How strongly can electrons and light ions of charge 2 bind?

Electrons of charge −1 and principal masses 1, 1 and 5 neutralize ions of charge 2 and mass 10, in three dimensions, with Coulomb forces, in Hartree units. Both are fermions, whose numbers of flavours (spins and valleys, electrons first) are (2, 8), (6, 4), (8, 1), (8, 2) or (12, 1). We bound e, the least energy per ion over all numbers of particles.

The ratios of lower to upper bounds come from the printed numbers, and are rounded up.

Freeze one species, and let the other, with ν flavours and density ρ, move among them. By the Lieb–Thirring inequality its kinetic energy is at least K∫ρ^(5/3), with K = 0.3(6π²/(1.456ν))^(2/3)/m, where the geometric mean mass m is 1.71 for electrons and 10 for ions. Each step is rounded to the safe side.

Baxter's inequality bounds the whole Coulomb energy by −pΣ1/Dᵢ, Dᵢ being a moving particle's distance to the nearest frozen one, and p = 5 for electrons or 8 for ions. Add and subtract μ for each moving particle. Minimizing over ρ, the well (p/r − μ)₊ around each frozen particle costs at most w/√μ, with w = (π²/2)(0.6/K)^(3/2)p³. So e ≥ −2μ − w/√μ for electrons, and −μ − 2w/√μ for ions.

Flavours | (2, 8) | (6, 4) | (8, 1) | (8, 2) | (12, 1)
electrons move: K | 1.307 | 0.6283 | 0.5187 | 0.5187 | 0.3958
w | 191.9 | 575.7 | 767.5 | 767.5 | 1152
best μ | 13.2 | 27.5 | 33.3 | 33.3 | 43.6
e ≥ | −79.3 | −165 | −200 | −200 | −262
ions move: K | 0.08869 | 0.1408 | 0.3547 | 0.2235 | 0.3547
w | 44459 | 22227 | 5559 | 11114 | 5559
best μ | 1250 | 791 | 314 | 498 | 314
e ≥ | −3765 | −2372 | −942 | −1495 | −942

Thomas–Fermi theory keeps the screening. By Teller's theorem its molecules lie above their separate atoms. For an atom of charge z, any screened potential zχ(br)/r with χ(0) = 1 gives E ≥ −1.6π(0.6/K)^(3/2)z^(5/2)I/√b − z²bJ/2, with I = ∫χ^(5/2)dy/√y and J = ∫χ′²dy. The best b turns that into −cz^(7/3)/K.

χ(y) | I, a Beta function | J | c ≤
(1 − y)², cut at 1 | B(1/2, 6) = 0.7388 | 4/3 | 2.376
(1 − y)⁷, cut at 1 | B(1/2, 37/2) = 0.4149 | 49/13 | 2.287
(1 + y)^(−7/2) | B(1/2, 33/4) = 0.6265 | 49/32 | 2.229
(1 + y)^(−6) | B(1/2, 29/2) = 0.4695 | 36/13 | 2.241

By the Lieb–Oxford inequality, exchange and correlation gain at most 1.64∫ρ^(4/3). A share x of the kinetic energy caps that at 1.64²/(4xK) for each moving particle (all for unit charge; moving ions have z = 1/2, and 16 times the energy). So e ≥ −a/(1 − x) − s/x, which at best is −(√a + √s)², with the atoms' a = 11.24/K and s = 1.3448/K for electrons, and 14.16/K and 10.7584/K for ions. Finally, split H = (T₁ + θV) + (T₂ + (1 − θ)V) to use both kinetic energies. Bounds −A and −B go with the coupling's square, so e ≥ −θ²A − (1 − θ)²B, or −AB/(A + B) at best.

Flavours | (2, 8) | (6, 4) | (8, 1) | (8, 2) | (12, 1)
electrons move: a | 8.600 | 17.89 | 21.67 | 21.67 | 28.40
s | 1.029 | 2.141 | 2.593 | 2.593 | 3.398
e ≥ | −15.6 | −32.5 | −39.3 | −39.3 | −51.5
ions move: a | 159.7 | 100.6 | 39.93 | 63.36 | 39.93
s | 121.4 | 76.41 | 30.34 | 48.14 | 30.34
e ≥ | −560 | −353 | −140 | −222 | −140
electrons' θ, by Teller | 0.97 | 0.92 | 0.78 | 0.85 | 0.73
e ≥, both, by Baxter | −77.7 | −155 | −165 | −177 | −205
e ≥, both, by Teller | −15.2 | −29.8 | −30.7 | −33.4 | −37.7

From above, distant atoms with two electrons in one spherical 1s orbital and the direction-averaged reduced mass 1.2 give e ≤ −3.417. Fermi seas at ion density n give tn^(2/3) − un^(1/3), or −u²/(4t) at best.

Flavours | (2, 8) | (6, 4) | (8, 1) | (8, 2) | (12, 1)
t, kinetic | 5.445 | 2.744 | 2.572 | 2.403 | 2.071
u, exchange | 3.622 | 3.566 | 4.831 | 4.064 | 4.691
e ≤, seas | −0.602 | −1.15 | −2.26 | −1.71 | −2.65
best lower/best upper | 4.45 | 8.73 | 8.99 | 9.78 | 11.1

So the matter is stable, and its binding is known to within a factor that runs from 4.45 to 11.1.